A Delsarte–Yudin test of 7 mutually unbiased bases in dimension 7 as a ground state of exp(−4r²) on ℂP⁶

N = 49 pure states of a system with 7 levels act as classical particles. Unit vectors x and y have the distance r = √(1 − |⟨x,y⟩|²). The energy E sums exp(−4r²) over all 1176 pairs, and E₀ is its minimum. The candidate is 7 of the 8 mutually unbiased bases that are known to exist here.

Bounds are rounded outwards (lower ones down, upper ones up). Unlike other decimals, differences from a bound (also as percentages) use its printed value.

A vector is orthogonal to the 6 others of its basis, and has squared overlap 1/7 with the 42 in other bases.

With t = |⟨x,y⟩|², a pair has f(t) = exp(4t − 4). The zonal polynomials of ℂP⁶ are P₁ = (7t − 1)/6, P₂ = (36t² − 16t + 1)/21, P₃ = (165t³ − 135t² + 27t − 1)/56, … Decimals are calculated from unrounded values, and then rounded.
t | partners n | f | P₁ | P₂ | P₃
0 | 6 | 0.018316 | −1/6 | 1/21 | −1/56
1/7 | 42 | 0.032433 | 0 | −9/343 | 25/2401
So E/N = ½ Σ n f = 0.73604. The candidate's structure factors S_k = 1 + Σ n P_k are S₁ = 0, S₂ = 9/49, S₃ = 1825/1372, so it's a 1-design. Any configuration's S_k are sums of squares, and for h = Σ c_k P_k,
2E/N = 49c₀ − h(1) + Σ n (f − h) + Σ_(k≥1) c_k S_k.
A bound needs h ≤ f and c₁, c₂, … ≥ 0.

Interpolating f at its own 0, 1/7, 1/7 gives Newton coefficients 0.018316, 0.098823, 0.21637, and h = 0.035745 + 0.14064 P₁ + 0.12621 P₂. It proves E₀/N ≥ 0.7244, and misses the candidate by (c₂S₂)/2 ≈ 0.0116.

With S₁ = 0 the 48 partners have the mean t = 1/8, so Jensen's inequality suggests a tangent there. At t = 1/8, f = 0.030197 and f′ = 0.12079, so the tangent is h = 0.032354 + 0.10353 P₁. The slack f − h = (t − 1/8)² f⁽²⁾(ξ)/2 is nonnegative, like every derivative of f. Hence E₀/N ≥ (49c₀ − h(1))/2 ≈ (49 × 0.032354 − 0.1359)/2, and
0.7247 ≤ E₀/N ≤ 0.7361.

These bounds differ by 0.0114, which is 6.7% of the 0.170 saved over random positions. Of the slack, 85.3% comes from t = 0 and 14.7% from t = 1/7. The candidate is not a ground state: numerical descent reaches a verified E/N ≤ 0.7248, which is below the candidate's E/N by 0.0112, or 98% of the gap. So 0.7247 ≤ E₀/N ≤ 0.7248.